Casimir inequalities for a spin-(½, ½, 1, 1) Heisenberg strip with four sites, two triangles and one pendant spin per cell

Each cell n ∈ ℤ has spins aₙ, bₙ, cₙ and dₙ of lengths ½, ½, 1 and 1 (ħ = 1), and

H = Σₙ [aₙ·bₙ + bₙ·aₙ₊₁ + aₙ·cₙ + cₙ·aₙ₊₁ + bₙ·cₙ + cₙ·dₙ].

Bound the ground-state energy per cell, e, in exact rationals by adding angular momenta.

Bounds and percentage ranges are rounded outwards (lower ends down, upper ends up), but a fraction's decimal after ≈ is rounded to the nearest. The gap and percentages come from the printed bounds.

Averaged over n, let x = ⟨aₙ·bₙ + bₙ·aₙ₊₁⟩/2, y = ⟨aₙ·cₙ + cₙ·aₙ₊₁⟩/2, z = ⟨bₙ·cₙ⟩ and u = ⟨cₙ·dₙ⟩, so that e = 2x + 2y + z + u. A block here is two groups of spins, with one coupling inside each and one between them. The pairs in a group of total length A add up to [A(A + 1) − Σs(s + 1)]/2, and groups of lengths A ≥ B have a scalar product in [−B(A + 1), AB]. A block's lowest level, averaged over its images under the lattice's symmetries, is a linear inequality on the means, and a linear program combines these.

Single bonds give x ≥ −3/4, y ≥ −1, z ≥ −1 and u ≥ −2, so e ≥ −3/2 − 2 − 1 − 2 = −13/2 = −6.5.

Blocks of three spins:
- With a₁ + b₁ of length 0 or 1, c₁·(a₁ + b₁) + 2 a₁·b₁ is at least 0 − 3/2 = −3/2 or −2 + 1/2 = −3/2, so 2x + y + z ≥ −3/2 (the last optimum had −7/2).
- c₁·(d₁ + a₂) ≥ −1×(3/2 + 1), so y + u ≥ −5/2 (was −3).
Then e = (2x + y + z) + (y + u) ≥ −3/2 − 5/2 = −4. An optimal point is x = 0, y = −3/4, z = −3/4, u = −7/4. Such blocks of four, five or six gain nothing in x, y, z and u alone.

Bring in the uncoupled p = ⟨bₙ·dₙ⟩, which must cancel in the end:
- With b₁ + c₁ of length ½ or 3/2, (a₁ + a₂)·(b₁ + c₁) + b₁·c₁ is at least −1 − 1 = −2 or −5/2 + 1/2 = −2, so 2x + 2y + z ≥ −2 (was −9/4).
- With b₁ + c₁ of length ½ or 3/2, (b₁ + c₁)·(a₁ + d₁ + a₂) + 2 b₁·c₁ is at least −3/2 − 2 = −7/2 or −9/2 + 1 = −7/2, so 2x + 2y + 2z + u + p ≥ −7/2.
- With c₁ + d₁ of length 0, 1 or 2, −2 b₁·(c₁ + d₁) + c₁·d₁ is at least 0 − 2 = −2, −1 − 1 = −2 or −2 + 1 = −1, so −2z + u − 2p ≥ −2.
Then e = (1/3)(2x + 2y + z) + (2/3)(2x + 2y + 2z + u + p) + (1/3)(−2z + u − 2p) ≥ −2/3 − 7/3 − 2/3 = −11/3 ≈ −3.6667. An optimal point is x = −1/3, y = −2/3, z = 0, u = −5/3, p = 1/6.

Bring in the uncoupled q = ⟨aₙ·dₙ + dₙ·aₙ₊₁⟩/2 and r = ⟨aₙ·aₙ₊₁⟩, which must cancel in the end:
- b₁·(a₁ + a₂) ≥ −½×(1 + 1), so x ≥ −1/2.
- With a₁ + b₁ + d₁ + a₂ of length ½, 3/2 or 5/2, 5 c₁·(a₁ + b₁ + d₁ + a₂) + 2 (a₁·b₁ + a₁·d₁ + a₁·a₂ + b₁·d₁ + b₁·a₂ + d₁·a₂) is at least −5 − 7/2 = −17/2, −25/2 − 1/2 = −13 or −35/2 + 9/2 = −13, so 4x + 10y + 5z + 5u + 2p + 4q + 2r ≥ −13.
- With a₁ + b₁ + a₂ of length ½ or 3/2, −3 d₁·(a₁ + b₁ + a₂) + 2 (a₁·b₁ + a₁·a₂ + b₁·a₂) is at least −3/2 − 3/2 = −3 or −9/2 + 3/2 = −3, so 4x − 3p − 6q + 2r ≥ −3.
- a₁·a₂ ≤ ½×½, so r ≤ 1/4.
Then e = (2/3)x + (1/5)(4x + 10y + 5z + 5u + 2p + 4q + 2r) + (2/15)(4x − 3p − 6q + 2r) − (2/3)r ≥ −1/3 − 13/5 − 2/5 − 1/6 = −7/2 = −3.5. An optimal point is x = −1/2, y = −1/2, z = 1/8, u = −13/8, p = 0, q = 1/4, r = 1/4.

All two-group blocks of up to six among seven consecutive spins (ordered a₁, b₁, c₁, d₁, a₂, …), with 17 unknowns, stay at −7/2. The uncoupled p, q and r were picked with hindsight, by trying subsets of the means in this program's certificate.

From above, take products of blocks in which two groups at full length are coupled to their least total spin. The projection theorem gives the moments, and a bond between blocks has their product. Periods of 1 and 2 cells were searched.
- Single spins, repeated every cell: point a₁, d₁ up and b₁, c₁ down. Then x = −1/4, y = −1/2, z = 1/2 and u = −1, so e ≤ −2.
- Pairs, repeated every cell: couple a₁ with b₁ to a singlet, so that ⟨a₁·b₁⟩ = −3/4; couple c₁ with d₁ to a singlet, so that ⟨c₁·d₁⟩ = −2. Then x = (−3/4 + 0)/2 = −3/8, y = 0, z = 0 and u = −2, so e ≤ −11/4 = −2.75.
- Up to five spins, repeated every cell: couple c₁ + b₂ (spin 3/2) with d₁ + a₂ (spin 3/2) to a singlet, so that, for example, ⟨c₁·d₁⟩ = −5/3, ⟨c₁·a₂⟩ = −5/6 and ⟨a₂·b₂⟩ = −5/12. Then x = (−5/12 + 0)/2 = −5/24, y = (0 − 5/6)/2 = −5/12, z = 0 and u = −5/3, so e ≤ −35/12 ≈ −2.9167.

Numerically, locally translation-invariant density matrices on 9 spins certify e ≥ −3.269 (2 s for the best cluster tried), and a matrix-product state of bond dimension 32 certifies e ≤ −3.229 (0.9 s). The gap between the rational bounds −7/2 and −35/12 is 0.583, about 18% of |e| ≈ 3.229. By the numerical bounds, the rational lower bound's own error is 39 to 47% of that gap.

The matrix-product state has x = −0.3494, y = −0.3813, z = 0.0399, u = −1.8081, p = 0.0037, q = 0.2705 and r = 0.1780 (uncertified). Its excess over −7/2 is the sum of each inequality's slack times its multiplier:

inequality | slack | multiplier | product
x ≥ −1/2 | 0.1506 | 2/3 | 0.1004
4x + 10y + 5z + 5u + 2p + 4q + 2r ≥ −13 | 0.3938 | 1/5 | 0.0788
4x − 3p − 6q + 2r ≥ −3 | 0.3243 | 2/15 | 0.0432
r ≤ 1/4 | 0.0720 | 2/3 | 0.0480

These products, from the rounded means, add up to 0.2704.